Raising a lower bound with dressed operators: 4 electrons in 5 orbitals of Zn(CH₃)₂ with its Zn–C6 bond stretched to 3.85 Å

Zn(CH₃)₂, bent to 120°, with its Zn–C6 bond stretched from 1.97 to 3.85 Å. Bond lengths in Å: Zn–C2 1.97. We keep 4 electrons in 5 localized RHF/def2-SVP orbitals, and freeze the other 44. Filled in the mean field: 1 = σ(Zn–C2), 2 = σ(Zn–C6). Empty: 3 = p(Zn), 4 = σ*(C2–Zn–C6), 5 = σ*(Zn–C2).

Let a_p and b_p remove an up and a down electron from orbital p, and E_pq = a_p†a_q + b_p†b_q. Then H = Σ h_pq E_pq + ½ Σ (pq|rs) (E_pq E_rs − δ_qr E_ps) is defined by these rounded integrals, with h_pq = h_qp and (pq|rs) = (qp|rs) = (rs|pq). Any others are set to zero. That can drop small repulsion integrals, apart from their mean field, which we add to h. With that and the rounding, this H is only a model of the active space. Energies are in millihartree.
h11 = −1337, h22 = −925, h33 = −778, h44 = −881, h55 = −642, h12 = −23, h14 = −53, h15 = 16, h24 = 32, h25 = −25, h34 = 2, h45 = −50
(11|11) = 513, (11|22) = 167, (11|33) = 297, (11|44) = 322, (11|55) = 325, (22|22) = 347, (22|33) = 200, (22|44) = 260, (22|55) = 224, (33|33) = 350, (33|44) = 259, (33|55) = 279, (44|44) = 300, (44|55) = 278, (55|55) = 297
(12|12) = 7, (13|13) = 24, (14|14) = 75, (15|15) = 42, (23|23) = 17, (24|24) = 92, (25|25) = 42, (34|34) = 37, (35|35) = 18, (45|45) = 78
(11|12) = −8, (11|14) = 97, (11|15) = −18, (11|24) = −63, (11|25) = 3, (11|45) = −117, (22|12) = −11, (22|14) = −31, (22|15) = −5, (22|24) = 81, (22|25) = 30, (22|45) = 68, (33|12) = 20, (33|14) = −20, (33|15) = 25, (33|24) = −63, (33|25) = −31, (33|45) = −20, (44|12) = −6, (44|14) = 28, (44|15) = −19, (44|24) = 6, (44|25) = 14, (44|45) = −18, (55|12) = 4, (55|14) = 18, (55|15) = −2, (55|24) = −34, (55|25) = −18, (55|45) = −23
(12|14) = −14, (12|15) = 10, (12|24) = −18, (12|25) = −13, (12|45) = 2, (13|23) = 16, (13|34) = −27, (13|35) = 10, (14|15) = −42, (14|24) = −12, (14|25) = 8, (14|45) = −54, (15|24) = −6, (15|25) = −5, (15|45) = 10, (23|34) = −24, (23|35) = −2, (24|25) = 51, (24|45) = 43, (34|35) = −4

E₀ is the lowest energy of this finite-basis H for 4 electrons with total spin 0. ⟨H⟩ is linear in the moments γ_pq = ⟨E_pq⟩ and Γ(pq|rs) = ⟨E_pq E_rs⟩ − δ_qr γ_ps, the spin-free one- and two-electron reduced density matrices (RDMs). As H is real, we can take the state to be real, with γ_pq = γ_qp and Γ(pq|rs) = Γ(rs|pq) = Γ(qp|sr). Minimizing ⟨H⟩ over all values of the moments that meet a chosen set of necessary conditions is a semidefinite program, and gives a lower bound (the variational 2-RDM method, or bootstrap).

Our operators are the excitations E_pq, the triplet excitations M_pq = √6 b_p†a_q, the singlet pairs S_pq = b_q a_p + b_p a_q, the triplet pairs T_pq = √6 a_q a_p, the hole pairs S† and T†, and c_p = √2 a_p and c†. The square roots only clear fractions. Averaging a state over all directions of its spin leaves γ and Γ unchanged, so we always do so, for trial states too. Then γ and Γ determine the averages of our operators' products, through ⟨a_p†a_q⟩ = γ_pq/2, ⟨a_p†b_r†b_s a_q⟩ = [2Γ(pq|rs) + Γ(ps|rq)]/6 and ⟨a_p†a_r†a_s a_q⟩ = [Γ(pq|rs) − Γ(ps|rq)]/6, and the same with a and b exchanged.

The N-representability conditions that we impose are:
- Sum rules, two for the number of electrons and one for the total spin: Σ γ_pp = 4, Σ_r Γ(pq|rr) = 3γ_pq and Σ_r Γ(pr|rq) = 0.
- The square O†O has ⟨O†O⟩ ≥ 0 for every real combination O of the operators in a chosen basis, so that their moment matrix ⟨A†B⟩ is positive semidefinite. It has a block for each type of operator, and the constant 1 counts as type E. Complete blocks give the P (S, T), Q (S†, T†) and G (E, M) conditions.

For a cubic operator O, the three-body terms cancel in the anticommutator {O†, O} = O†O + OO†, which we take as its square. So ⟨{O†, O}⟩ ≥ 0 is one more condition on the same moments (Erdahl). Cubic operators in the basis get blocks of their own, with entries ⟨{A†, B}⟩. The blocks Ec and Ma hold the products E_pq c_r (spin 1/2) and M_pq a_r (spin 3/2), and if complete they give the T2 condition. Sc and Ta hold S_pq c_r (spin 1/2) and T_pq a_r (spin 3/2), and give T1. Not all are independent, as S_pq c_r + S_qr c_p + S_rp c_q = 0.

This H is small enough to diagonalize, so we do that first. To make a trial state, we take the main kets of the exact lowest state, and optimize and round their amplitudes. This trial state, which we don't normalize, gives an upper bound. In its kets, pq creates the singlet pair a_p†b_q† + a_q†b_p†, and pp creates a_p†b_p†.
ψ = 1000|11 22⟩ − 327|11 44⟩ − 182|11 45⟩ − 101|11 55⟩ − 86|11 24⟩ − 78|22 44⟩ − 73|12 44⟩ + 38|22 45⟩ − 37|11 25⟩ + 33|12 33⟩ + 30|44 55⟩ − 27|22 55⟩ + 22|15 24⟩ − 18|22 33⟩ + 14|14 33⟩ + 14|25 44⟩ + 13|33 44⟩ − 12|11 33⟩ − 9|14 55⟩ + 8|15 33⟩ + 8|24 33⟩ − 5|15 44⟩ − 3|12 55⟩ − 3|15 22⟩ + 3|33 45⟩ − 2|25 33⟩
Its energy is U ≈ −3077.736, and its correlation energy, counted from its first ket, is 68. The orbitals hold 1.97, 1.67, 0.01, 0.27 and 0.08 electrons. By the gap we mean U minus the lower bound, and by a gain or loss a rise or fall of the lower bound. We also use E₀ to judge our progress and decide when to stop.

We start with every linear and quadratic operator in the basis. The bound is then −3079.273.

The solver's cost grows with the size of the moment matrix, so here we add dressed operators: fixed combinations of up to 4 terms, each of which takes only one row. To find candidates, we take the matrix that each cubic block would have if it were complete, as 1 − θ times its value at the minimizer plus θ times its value in ψ. We search it for small submatrices with a negative eigenvalue, and round the lowest eigenvectors of the most promising. There are three ways to use each: imposing only its own square, adding it to the basis as one operator, so that it can mix with the others in its block, and adding each of its terms separately. Each way includes the one before. At each step we try each candidate as one operator, and keep the one that gains most. Afterwards we compare the three ways for the winner and a random sample of the others. Choices are made before rounding, and ties or very near ties are broken arbitrarily. Gains, losses and computed bounds follow from the rounded gaps, so a very small gain or loss shows as zero. Moments, matrix entries, weights and other diagnostics are each rounded from unrounded values, so they can disagree in the last digits, or show as zero when small. Numbers are computed in floating point unless they are called proved. Proved bounds are rounded outwards, and the windows between them come from the printed numbers, as do percentages. By the minimizer we mean the optimal moments, taken near their analytic centre if they aren't unique.

The dual solution is a certificate: it writes ⟨H⟩ as the bound plus nonnegative terms, such as weighted squares. A term's slack is its value in ψ, so the slacks add up to the gap and show where the bound, or ψ, falls short. In a tight certificate, an operator's square can therefore have a large weight only if the operator nearly annihilates ψ. A certificate's split into squares isn't unique, so squares that we quote in different places can come from different splits. If a square averages to −v at the minimizer, forcing it up to zero should raise the bound by about kv²/2, where k is its stiffness. A new operator often gains more than that, since it allows other squares too. One extra solve gives the stiffness of every square: 1/k = gᵀ(∇²Φ)⁻¹g, where g is the gradient of that average with respect to the independent moments, and Φ = −μ Σ log det is the interior-point solver's barrier, summed over the blocks and scalar inequalities, at the central path's point with μ = gap/200.

Step 1. The gap is 1.537. We try 12 candidates, and show 6.
Slack in each block or other part of the certificate, leaving out any that rounds to zero: E 0.54, M 0.32, S 0.46, S† 0.18, T 0.04.
Terms with most slack, taking at most one from each block: the square of E45 − 0.82 E14 − 0.81 E11 + 0.59 E22 + … with weight 89 has 0.33; the square of S15 − 0.47 S14 − 0.36 S24 + 0.15 S44 + … with weight 87 has 0.22.
The minimizer has Γ(11|44) = 0.490 (0.500 in ψ) and Γ(24|24) = −0.541 (−0.534 in ψ; coefficient 92 in ⟨H⟩, counting every term with this moment). For A = S44c1, B = S22c1, C = S55c1 and D = S11c2,
⟨{A†, A}⟩ = 8 − 4γ11 − 8γ44 + 4Γ(11|44) + 4Γ(44|44) = 0.734
⟨{A†, B}⟩ = 4Γ(24|24) = −2.163, ⟨{B†, B}⟩ = 8 − 4γ11 − 8γ22 + 4Γ(11|22) + 4Γ(22|22) = 6.57
⟨{A†, C}⟩ = 4Γ(45|45) = 0.246, ⟨{B†, C}⟩ = 4Γ(25|25) = −0.694, ⟨{C†, C}⟩ = 8 − 4γ11 − 8γ55 + 4Γ(11|55) + 4Γ(55|55) = 0.16
⟨{A†, D}⟩ = −4Γ(14|24) = −0.464, ⟨{B†, D}⟩ = 4γ12 − 4Γ(11|12) − 4Γ(12|22) = 0.00, ⟨{C†, D}⟩ = −4Γ(15|25) = 0.04, ⟨{D†, D}⟩ = 8 − 8γ11 − 4γ22 + 4Γ(11|11) + 4Γ(11|22) = 6.64
So O = A + 0.3B − 0.2C + 0.07D has ⟨{O†, O}⟩ = −0.015, against 0.011 in ψ.
θ | O | ⟨{O†, O}⟩ | in ψ | k | kv²/2 | gain from its square | as one operator | as separate terms
0.7 | E34c3 + 0.5 E33c4 − 0.2 E32c3 | −0.0033 | 0.00023 | 12000 | 0.065 | 0.052 | 0.052 | 0.062
0 | M32a3 − 0.5 M33a4 | −0.0068 | 0 | 4100 | 0.095 | 0.125 | 0.125 | 0.132
0 | S44c1 + 0.3 S22c1 − 0.2 S55c1 + 0.07 S11c2 | −0.015 | 0.011 | 790 | 0.089 | 0.072 | 0.072 | 0.075
0 | S44c1 + 0.33 S22c1 + 0.07 S11c2 | −0.011 | 0.012 | 840 | 0.051 | 0.041 | 0.041 | 0.042
0.7 | S11c3 − 0.25 S22c3 − 0.17 S45c3 | −0.022 | 0.0014 | 660 | 0.16 | 0.133 | 0.133 | 0.146
0.7 | S11c3 − 0.26 S22c3 − 0.17 S45c3 | −0.022 | 0.0016 | 650 | 0.16 | 0.141 | 0.141 | 0.146
We keep S11c3 − 0.26 S22c3 − 0.17 S45c3. To see why S11c3 and S45c3 go together, note that (S11c3)†|22 45⟩ = 2 (S45c3)†|11 22⟩. These kets have amplitudes 38 and 1000 in ψ, so they cancel in the adjoint of S11c3 − 0.076 S45c3. Its square averages to 0.049 in ψ, against 0.073 for S11c3 alone.

Step 2. The gap is 1.396. We try 8 candidates, and show 6.
The minimizer has Γ(34|43) = −0.007 (−0.001 in ψ; coefficient 37 in ⟨H⟩) and Γ(33|33) = 0.0091 (0.0057 in ψ). For A = M32a3, B = M42a4 and C = M24a5,
⟨{A†, A}⟩ = 3γ33 − Γ(22|33) − 2Γ(23|32) − 3Γ(33|33) = −0.003
⟨{A†, B}⟩ = −Γ(33|44) − 2Γ(34|43) = 0.0035, ⟨{B†, B}⟩ = 3γ44 − Γ(22|44) − 2Γ(24|42) − 3Γ(44|44) = 0.157
⟨{A†, C}⟩ = 0, ⟨{B†, C}⟩ = 3Γ(24|25) = −0.884, ⟨{C†, C}⟩ = 3γ22 − 2Γ(22|44) − 2Γ(22|55) − Γ(24|42) − Γ(25|52) + Γ(44|55) − Γ(45|54) = 4.90
So O = A − 0.9B − 0.16C has ⟨{O†, O}⟩ = −0.011, against 0.0055 in ψ.
θ | O | ⟨{O†, O}⟩ | in ψ | k | kv²/2 | gain from its square | as one operator | as separate terms
0 | E34c3 + 0.5 E33c4 − 0.4 E32c3 − 0.2 E33c2 | −0.0044 | 0 | 12000 | 0.12 | 0.101 | 0.101 | 0.103
0 | M32a3 − 0.4 M33a4 − 0.3 M31a3 | −0.0067 | 0 | 4400 | 0.10 | 0.120 | 0.120 | 0.161
0 | M32a3 − 0.4 M33a4 | −0.0056 | 0 | 5700 | 0.089 | 0.128 | 0.128 | 0.155
0 | M32a3 − 0.9 M42a4 − 0.16 M24a5 | −0.011 | 0.0055 | 790 | 0.048 | 0.050 | 0.050 | 0.100
0 | S44c1 + 0.3 S22c1 − 0.2 S55c1 + 0.07 S11c2 | −0.014 | 0.011 | 820 | 0.080 | 0.060 | 0.061 | 0.065
0 | S44c1 + 0.33 S22c1 + 0.07 S11c2 | −0.010 | 0.012 | 910 | 0.046 | 0.039 | 0.039 | 0.040
We keep M32a3 − 0.4 M33a4.

Step 3. The gap is 1.268. We try 10 candidates, and show 5.
The minimizer has Γ(24|24) = −0.538 (−0.534 in ψ; coefficient 92 in ⟨H⟩) and Γ(11|44) = 0.490 (0.500 in ψ). For A = M21a4, B = M11a5, C = M41a2 and D = M51a2,
⟨{A†, A}⟩ = 3γ22 − 2Γ(11|22) + Γ(11|44) − Γ(12|21) − Γ(14|41) − 2Γ(22|44) − Γ(24|42) = 0.6859
⟨{A†, B}⟩ = −2Γ(12|45) − Γ(15|42) = 0.0191, ⟨{B†, B}⟩ = 3γ11 − 3Γ(11|11) − Γ(11|55) − 2Γ(15|51) = 0.022
⟨{A†, C}⟩ = −3Γ(24|24) = 1.615, ⟨{B†, C}⟩ = −2Γ(14|25) − Γ(15|24) = 0.008, ⟨{C†, C}⟩ = 3γ44 + Γ(11|22) − 2Γ(11|44) − Γ(12|21) − Γ(14|41) − 2Γ(22|44) − Γ(24|42) = 4.934
⟨{A†, D}⟩ = −3Γ(24|25) = 0.888, ⟨{B†, D}⟩ = −3Γ(15|25) = 0.023, ⟨{C†, D}⟩ = 3γ45 − 2Γ(11|45) − Γ(14|51) − 2Γ(22|45) − Γ(24|52) = −0.013, ⟨{D†, D}⟩ = 3γ55 + Γ(11|22) − 2Γ(11|55) − Γ(12|21) − Γ(15|51) − 2Γ(22|55) − Γ(25|52) = 4.94
So O = A − 0.4B − 0.33C − 0.18D has ⟨{O†, O}⟩ = −0.010, against 0.0038 in ψ.
θ | O | ⟨{O†, O}⟩ | in ψ | k | kv²/2 | gain from its square | as one operator | as separate terms
0.7 | E34c3 + 0.5 E33c4 − 0.3 E31c3 − 0.1 E33c1 | −0.0025 | 0.00006 | 8700 | 0.027 | 0.033 | 0.033 | 0.035
0 | M44a5 + 0.4 M42a5 + 0.3 M52a4 + 0.03 M14a5 | −0.0051 | 0.0088 | 2000 | 0.026 | 0.020 | 0.037 | 0.046
0.7 | M32a3 − 0.6 M31a3 | −0.0030 | 0 | 4700 | 0.021 | 0.021 | 0.024 | 0.033
0 | M21a4 − 0.4 M11a5 − 0.33 M41a2 − 0.18 M51a2 | −0.010 | 0.0038 | 1200 | 0.060 | 0.065 | 0.095 | 0.097
0 | S44c1 + 0.33 S22c1 + 0.07 S11c2 | −0.010 | 0.012 | 850 | 0.043 | 0.040 | 0.040 | 0.041
We keep M21a4 − 0.4 M11a5 − 0.33 M41a2 − 0.18 M51a2. Note that M21a4|11 44⟩ = −M41a2|11 22⟩. These kets have amplitudes −327 and 1000 in ψ, so they cancel in M21a4 − 0.33 M41a2. Its square averages to 0.17 in ψ, against 0.70 for M21a4 alone.

Step 4. The gap is 1.173. We try 10 candidates, and show 4.
The minimizer has Γ(22|24) = −0.1439 (−0.1414 in ψ; coefficient 162 in ⟨H⟩) and γ14 = −0.021 (−0.010 in ψ; coefficient −106 in ⟨H⟩). For A = M22a5, B = M42a5, C = M12a5 and D = M21a2,
⟨{A†, A}⟩ = 3γ22 − 3Γ(22|22) − Γ(22|55) − 2Γ(25|52) = 0.0659
⟨{A†, B}⟩ = 3γ24 − 3Γ(22|24) − 2Γ(24|55) − Γ(25|54) = 0.1440, ⟨{B†, B}⟩ = 3γ44 − 2Γ(22|44) + Γ(22|55) − Γ(24|42) − Γ(25|52) − 2Γ(44|55) − Γ(45|54) = 0.556
⟨{A†, C}⟩ = 3γ12 − 3Γ(12|22) − 2Γ(12|55) − Γ(15|52) = 0.145, ⟨{B†, C}⟩ = 3γ14 − Γ(12|24) − 2Γ(14|22) − 2Γ(14|55) − Γ(15|54) = −0.032, ⟨{C†, C}⟩ = 3γ11 − 2Γ(11|22) − 2Γ(11|55) − Γ(12|21) − Γ(15|51) + Γ(22|55) − Γ(25|52) = 0.73
⟨{A†, D}⟩ = 2Γ(12|25) + Γ(15|22) = −0.006, ⟨{B†, D}⟩ = Γ(12|45) + 2Γ(15|42) = −0.045, ⟨{C†, D}⟩ = 3Γ(12|15) = −0.020, ⟨{D†, D}⟩ = 3γ22 − Γ(11|22) − 2Γ(12|21) − 3Γ(22|22) = 0.05
So O = A − 0.3B − 0.2C − 0.2D has ⟨{O†, O}⟩ = −0.0057, against 0.0068 in ψ.
θ | O | ⟨{O†, O}⟩ | in ψ | k | kv²/2 | gain from its square | as one operator | as separate terms
0 | M22a5 − 0.3 M42a5 − 0.2 M12a5 − 0.2 M21a2 | −0.0057 | 0.0068 | 3300 | 0.054 | 0.045 | 0.060 | 0.078
0 | M22a5 − 0.3 M42a5 − 0.2 M12a5 | −0.0032 | 0.0082 | 3000 | 0.015 | 0.013 | 0.034 | 0.049
0.7 | M31a3 − 0.8 M32a3 + 0.8 M33a5 | −0.0051 | 0 | 940 | 0.012 | 0.011 | 0.012 | 0.014
0 | S44c2 + 0.5 S45c2 + 0.08 S22c1 + 0.07 S11c2 | −0.0058 | 0.013 | 540 | 0.009 | 0.006 | 0.006 | 0.007
We keep M22a5 − 0.3 M42a5 − 0.2 M12a5 − 0.2 M21a2. Note that (M22a5)†|12 44⟩ = (M12a5)†|11 44⟩. These kets have amplitudes −73 and −327 in ψ, so they cancel in the adjoint of M22a5 − 0.22 M12a5. Its square averages to 0.047 in ψ, against 0.073 for M22a5 alone.

Step 5. The gap is 1.113. We try 6 candidates, and show 4.
Terms with most slack: the square of E14 − 0.65 E45 + 0.6 E11 − 1 + … with weight 124 has 0.26; the square of M15 − 0.73 M14 + 0.52 M45 − 0.2 M44 + … with weight 56 has 0.13.
The minimizer has Γ(34|43) = −0.0039 (−0.0007 in ψ; coefficient 37 in ⟨H⟩) and Γ(33|33) = 0.0078 (0.0057 in ψ). For A = E34c3 and B = E33c4,
⟨{A†, A}⟩ = 2γ33 − Γ(33|33) + Γ(33|44) + 2Γ(34|43) = 0.0063
⟨{A†, B}⟩ = −γ33 − Γ(33|33) = −0.0158, ⟨{B†, B}⟩ = 2γ33 + 2Γ(33|33) = 0.0316
So O = A + 0.5B has ⟨{O†, O}⟩ = −0.0016, against 0 in ψ.
θ | O | ⟨{O†, O}⟩ | in ψ | k | kv²/2 | gain from its square | as one operator | as separate terms
0 | E34c3 + 0.5 E33c4 | −0.0016 | 0 | 9200 | 0.012 | 0.012 | 0.012 | 0.012
0 | M31a3 − 0.9 M32a3 | −0.0038 | 0 | 2500 | 0.018 | 0.015 | 0.018 | 0.019
0 | M21a5 + 0.9 M44a5 + 0.7 M22a5 − 0.54 M21a4 | −0.0070 | 0.013 | 650 | 0.016 | 0.015 | 0.044 | 0.081
0 | S14c3 − 0.7 S15c3 − 0.4 S12c3 + 0.2 S24c3 | −0.0024 | 0.0023 | 5000 | 0.014 | 0.016 | 0.016 | 0.047
We keep M21a5 + 0.9 M44a5 + 0.7 M22a5 − 0.54 M21a4. Note that M21a5|11 45⟩ = M21a4|11 44⟩. These kets have amplitudes −182 and −327 in ψ, so they cancel in M21a5 − 0.56 M21a4. Its square averages to 0.021 in ψ, against 0.25 for M21a5 alone.

Step 6. The gap is 1.069. We try 8 candidates, and show 6.
Slack by part: E 0.40, M 0.16, S 0.16, S† 0.05, T 0.11, Ma 0.18, Sc 0.01.
The minimizer has Γ(11|44) = 0.493 (0.500 in ψ) and γ33 = 0.0079 (0.0057 in ψ). For A = S14c3, B = S15c3, C = S12c3 and D = S24c3,
⟨{A†, A}⟩ = 4 − 2γ11 − 2γ33 − 2γ44 + Γ(11|33) + 2Γ(11|44) + 2Γ(14|41) + Γ(33|44) = 0.0070
⟨{A†, B}⟩ = −2γ45 + 2Γ(11|45) + 2Γ(14|51) + Γ(33|45) = 0.0168, ⟨{B†, B}⟩ = 4 − 2γ11 − 2γ33 − 2γ55 + Γ(11|33) + 2Γ(11|55) + 2Γ(15|51) + Γ(33|55) = 0.0484
⟨{A†, C}⟩ = −2γ24 + 2Γ(11|24) + 2Γ(12|41) + Γ(24|33) = 0.0085, ⟨{B†, C}⟩ = −2γ25 + 2Γ(11|25) + 2Γ(12|51) + Γ(25|33) = 0.0019, ⟨{C†, C}⟩ = 4 − 2γ11 − 2γ22 − 2γ33 + 2Γ(11|22) + Γ(11|33) + 2Γ(12|21) + Γ(22|33) = 0.048
⟨{A†, D}⟩ = −2γ12 + Γ(12|33) + 2Γ(12|44) + 2Γ(14|42) = 0.0243, ⟨{B†, D}⟩ = 2Γ(12|54) + 2Γ(14|52) = 0.0774, ⟨{C†, D}⟩ = −2γ14 + 2Γ(12|24) + 2Γ(14|22) + Γ(14|33) = 0.047, ⟨{D†, D}⟩ = 4 − 2γ22 − 2γ33 − 2γ44 + Γ(22|33) + 2Γ(22|44) + 2Γ(24|42) + Γ(33|44) = 0.198
So O = A − 0.7B − 0.3C + 0.2D has ⟨{O†, O}⟩ = −0.0025, against 0.0014 in ψ.
θ | O | ⟨{O†, O}⟩ | in ψ | k | kv²/2 | gain from its square | as one operator | as separate terms
0 | E34c3 + 0.5 E33c4 | −0.00050 | 0 | 9900 | 0.001 | 0.003 | 0.003 | 0.003
0 | M22a5 + 0.7 M54a5 + 0.4 M12a4 − 0.2 M42a5 | −0.0049 | 0.0093 | 2800 | 0.034 | 0.024 | 0.041 | 0.066
0 | M31a3 − 0.8 M32a3 | −0.0028 | 0 | 3400 | 0.013 | 0.011 | 0.013 | 0.014
0.7 | M31a3 − 0.8 M32a3 + 0.3 M33a5 | −0.0032 | 0 | 2600 | 0.013 | 0.012 | 0.014 | 0.016
0 | M11a2 − 0.7 M22a4 + 0.5 M21a2 + 0.2 M41a5 | −0.0079 | 0.0044 | 1200 | 0.037 | 0.026 | 0.056 | 0.088
0 | S14c3 − 0.7 S15c3 − 0.3 S12c3 + 0.2 S24c3 | −0.0025 | 0.0014 | 5500 | 0.017 | 0.015 | 0.016 | 0.061
We keep M11a2 − 0.7 M22a4 + 0.5 M21a2 + 0.2 M41a5. Since M41a5 takes an electron from the nearly empty σ*(Zn–C2), and its adjoint puts an electron into the nearly full σ(Zn–C2), both nearly annihilate ψ, and its square averages to only 0.11 there.

Step 7. The gap is 1.013. We try 8 candidates, and show 5.
The minimizer has Γ(34|43) = −0.0033 (−0.0007 in ψ; coefficient 37 in ⟨H⟩) and Γ(33|33) = 0.0078 (0.0057 in ψ). For A = E34c3 and B = E33c4,
⟨{A†, A}⟩ = 2γ33 − Γ(33|33) + Γ(33|44) + 2Γ(34|43) = 0.00738
⟨{A†, B}⟩ = −γ33 − Γ(33|33) = −0.01594, ⟨{B†, B}⟩ = 2γ33 + 2Γ(33|33) = 0.0319
So O = A + 0.5B has ⟨{O†, O}⟩ = −0.00059, against 0 in ψ.
θ | O | ⟨{O†, O}⟩ | in ψ | k | kv²/2 | gain from its square | as one operator | as separate terms
0 | E34c3 + 0.5 E33c4 | −0.00059 | 0 | 9000 | 0.002 | 0.002 | 0.002 | 0.002
0 | E34c3 − 0.6 E35c3 + 0.5 E33c4 − 0.3 E33c5 | −0.0015 | 0 | 12000 | 0.014 | 0.011 | 0.011 | 0.013
0 | M31a3 − 0.9 M32a3 | −0.0024 | 0 | 2400 | 0.007 | 0.010 | 0.018 | 0.021
0 | M52a4 + 0.7 M51a5 − 0.6 M42a4 − 0.6 M51a4 | −0.0049 | 0.0063 | 1900 | 0.023 | 0.023 | 0.116 | 0.143
0 | S24c1 + 0.13 S11c4 + 0.09 S22c1 + 0.06 S22c5 | −0.0016 | 0.0035 | 4600 | 0.006 | 0.006 | 0.006 | 0.007
We keep M52a4 + 0.7 M51a5 − 0.6 M42a4 − 0.6 M51a4. Note that M51a5|11 45⟩ = M51a4|11 44⟩. These kets have amplitudes −182 and −327 in ψ, so they cancel in M51a5 − 0.56 M51a4. Its square averages to 0.012 in ψ, against 0.18 for M51a5 alone.

Step 8. The gap is 0.897. We try 6 candidates, and show 5.
The minimizer has Γ(15|52) = −0.019 (−0.015 in ψ; coefficient −10 in ⟨H⟩) and Γ(15|24) = 0.097 (0.075 in ψ; coefficient −12 in ⟨H⟩). For A = M52a5, B = M51a5, C = M51a4 and D = M24a5,
⟨{A†, A}⟩ = 3γ55 − Γ(22|55) − 2Γ(25|52) − 3Γ(55|55) = 0.1697
⟨{A†, B}⟩ = −Γ(12|55) − 2Γ(15|52) = 0.0327, ⟨{B†, B}⟩ = 3γ55 − Γ(11|55) − 2Γ(15|51) − 3Γ(55|55) = 0.1702
⟨{A†, C}⟩ = Γ(12|45) − Γ(15|42) = 0.0332, ⟨{B†, C}⟩ = Γ(11|45) − Γ(14|51) − 3Γ(45|55) = 0.3080, ⟨{C†, C}⟩ = 3γ55 + Γ(11|44) − 2Γ(11|55) − Γ(14|41) − Γ(15|51) − 2Γ(44|55) − Γ(45|54) = 0.589
⟨{A†, D}⟩ = −3Γ(24|25) = 0.8831, ⟨{B†, D}⟩ = −2Γ(14|25) − Γ(15|24) = 0.013, ⟨{C†, D}⟩ = 3Γ(15|25) = −0.015, ⟨{D†, D}⟩ = 3γ22 − 2Γ(22|44) − 2Γ(22|55) − Γ(24|42) − Γ(25|52) + Γ(44|55) − Γ(45|54) = 4.90
So O = A − 0.9B + 0.4C − 0.18D has ⟨{O†, O}⟩ = −0.0050, against 0.0012 in ψ.
θ | O | ⟨{O†, O}⟩ | in ψ | k | kv²/2 | gain from its square | as one operator | as separate terms
0 | E34c3 + 0.5 E33c4 | −0.00080 | 0 | 7700 | 0.002 | 0.004 | 0.004 | 0.004
0 | M31a3 − M32a3 + 0.5 M33a5 | −0.0059 | 0 | 1100 | 0.019 | 0.018 | 0.031 | 0.035
0 | M52a5 − 0.9 M51a5 + 0.4 M51a4 − 0.18 M24a5 | −0.0050 | 0.0012 | 2500 | 0.031 | 0.021 | 0.029 | 0.053
0 | M41a5 + M44a5 − 0.7 M41a4 + 0.6 M42a5 | −0.0067 | 0.011 | 550 | 0.012 | 0.010 | 0.140 | 0.190
0 | M32a3 − 0.5 M33a5 | −0.00084 | 0 | 17000 | 0.006 | 0.007 | 0.024 | 0.034
We keep M41a5 + M44a5 − 0.7 M41a4 + 0.6 M42a5.

Step 9. The gap is 0.757. We try 8 candidates, and show 5.
Terms with most slack: the square of E14 − 0.85 E45 + 0.68 E11 − 1.01 + … with weight 67 has 0.14; the square of M15 − 0.96 M14 + 0.69 M45 + 0.37 M11 + … with weight 29 has 0.10.
The minimizer has Γ(34|43) = −0.0023 (−0.0007 in ψ; coefficient 37 in ⟨H⟩) and Γ(33|33) = 0.0068 (0.0057 in ψ). For A = E34c3 and B = E33c4,
⟨{A†, A}⟩ = 2γ33 − Γ(33|33) + Γ(33|44) + 2Γ(34|43) = 0.00659
⟨{A†, B}⟩ = −γ33 − Γ(33|33) = −0.01376, ⟨{B†, B}⟩ = 2γ33 + 2Γ(33|33) = 0.0275
So O = A + 0.5B has ⟨{O†, O}⟩ = −0.00030, against 0 in ψ.
θ | O | ⟨{O†, O}⟩ | in ψ | k | kv²/2 | gain from its square | as one operator | as separate terms
0 | E34c3 + 0.5 E33c4 | −0.00030 | 0 | 6800 | <0.001 | 0.001 | 0.001 | 0.001
0 | M31a3 − 0.8 M32a3 | −0.0017 | 0 | 2500 | 0.004 | 0.004 | 0.006 | 0.011
0.7 | M31a3 − 0.9 M32a3 + 0.3 M33a5 | −0.0022 | 0 | 1900 | 0.005 | 0.005 | 0.006 | 0.012
0 | M31a3 + 0.02 M31a4 | −0.00042 | 0.00030 | 9400 | 0.001 | 0.002 | 0.006 | 0.007
0 | M31a3 + 0.04 M31a5 | −0.00039 | 0.00037 | 9300 | 0.001 | 0.002 | 0.006 | 0.007
We keep M31a3 + 0.02 M31a4.

With 9 dressed operators, the bound is −3078.487 and the gap is 0.751. We stop here, because our limited search finds no candidate that gains much, though a wider one might. The operators' squares alone would leave a gap of 1.119, and their separate terms (25 operators) would leave 0.430.
For comparison, a greedy search with up to 9 plain operators, which also adds many operators at once and prunes them, picks these, with the gap after each: M32a3 and M33a4 → 1.405; S11c3, S22c3 and S45c3 → 1.239; S14c3, S44c3 and S55c3 → 1.156; S25c3 → 1.138.

Completing every cubic block would leave a gap of 0.028.

The sum-of-squares certificate for the conditions that we chose, rounded to rational numbers and verified in exact arithmetic, proves E₀ ≥ −3078.487. These are some of its main squares:
weight | operator | slack
110 | S15 − 0.56 S14 + 0.31 S45 − 0.23 S44 + … | 0.03
92 | S45 − 0.23 S55 − 0.19 S44 + 0.15 S24 + … | 0.02
85 | E45 − 0.66 E14 − 0.65 E11 + 0.48 E22 + … | 0.11
38 | E25 + 0.65 E14 + 0.5 E22 − 1.26 + … | 0.09
35 | M22 + 0.76 M11 + 0.7 M44 + 0.66 M55 + … | 0.04
17 | S25 + 0.79 S44 + 0.71 S24 + 0.35 S22 + … | 0.05
The operator S15 − 0.5 S14 takes an electron from the combination of orbitals φ5 − 0.5φ4 (where φ_p is orbital p), which holds only 0.016 electrons. So its square averages to only 0.0014 in ψ, against 0.076 for S15 alone.

With the trial state, we have proved −3078.487 ≤ E₀ ≤ −3077.735, a window of 0.752, or 1.1% of ψ's correlation energy. Our earlier diagonalization gave E₀ ≈ −3077.763, so the lower bound is off by 0.724 and the upper by 0.028.